Frustrating spins 1 and 3/2 on a pair of butterflies linked at the bodies

Sites 1, 2, 5, 6 have spin s = 1; sites 3, 4, 7, 8 have spin s = 3/2. H = Σ J Sᵢ·Sⱼ over 12 bonds:
J = 1 on 1–3, 1–4, 2–3, 2–4, 5–7, 5–8, 6–7, 6–8
J = −1 on 1–5, 2–6
J = x on 1–2, 5–6
As x rises from 0, bound the first point x* at which the ground state's total spin changes.

Bounds are rounded outwards (lower ones down, upper ones up), and the intercepts and slopes of the states' lines are rounded up. Percentages come from the printed bounds.

Write H = A + xB. For x ≤ 0, Lieb–Mattis applies to the sublattices {1,2,5,6} and {3,4,7,8}, of spins 4×1 = 4 and 4×3/2 = 6, so S = 2. Let E be the lowest energy with S = 2, and F that of the other 10 sectors. Certified diagonalization (0.4 s) gives, at x = 0:
S | multiplets | energy ≥ | slope ⟨B⟩ ≤
0 | 168 | −15.721 | 1.986
1 | 451 | −16.380 | 1.995
2 | 601 | −17.176 | 1.999
3 | 598 | −15.481 | 2.000
4 | 482 | −13.305 | 1.999
5 | 322 | −10.619 | 2.000
The 5 sectors left out have energy ≥ −7.452.

Split B into solvable pieces:
  S₁·S₂ ≥ −1×(1 + 1) = −2; likewise S₅·S₆
So B ≥ −2×2 = −4. By Weyl, F ≥ −16.38 − 4x while E's state at x = 0 gives E ≤ −17.175 + 1.999x, so x* ≥ 0.795/5.999 ≥ 0.132.

E and F are concave, so they lie above their chords and below their states' lines ⟨A⟩ + x⟨B⟩. The spin holds while one of E's lines is under F's chords, and has changed once one of F's lines is under E's chords. A coarse scan first finds the spin changed at x = 2, so start there.
x = 2: E ≥ −13.207 with line −16.85 + 1.822x, and F ≥ −13.398 (S = 3) with line −13.359 − 0.019x.
  −17.175 + 1.999x minus F's chord is −0.795 at 0 and 0.221 at 2, so x* ≥ 2×0.795/1.016 ≥ 1.56.
  −13.359 − 0.019x minus E's chord is 3.817 at 0 and −0.19 at 2, so x* ≤ 2×3.817/4.007 ≤ 1.91.
x = 1.7: E ≥ −13.786 with line −17.139 + 1.974x, and F ≥ −13.394 (S = 3) with line −13.376 − 0.01x.
  [0, 1.7] is safe: at worst, at 1.7, −13.783 < −13.394.
  −17.139 + 1.974x minus F's chord is −0.3892 at 1.7 and 0.207 at 2, so x* ≥ 1.7 + 0.3×0.3892/0.5962 ≥ 1.8958.
  −13.359 − 0.019x minus E's chord is 0.3947 at 1.7 and −0.19 at 2, so x* ≤ 1.7 + 0.3×0.3947/0.5847 ≤ 1.9026.
x = 1.905: E ≥ −13.3849 with line −17.0428 + 1.9202x, and F ≥ −13.3964 (S = 3) with line −13.367 − 0.0153x.
  −17.0428 + 1.9202x minus F's chord is −0.38446 at 1.7 and 0.011581 at 1.905, so x* ≥ 1.7 + 0.205×0.38446/0.396041 ≥ 1.8990.
  −13.367 − 0.0153x minus E's chord is 0.39299 at 1.7 and −0.0112465 at 1.905, so x* ≤ 1.7 + 0.205×0.39299/0.4042365 ≤ 1.8993.

So 1.8990 ≤ x* ≤ 1.8993. The width is 0.016% of the lower end, and Weyl's bound reached 7.0% of that end. Classical spins start to cant near 1.50. Further diagonalization finds a ground state with S = 3 at x = 1.91 and 2; S = 4 at x = 3; S = 0 at x = 5 and 10.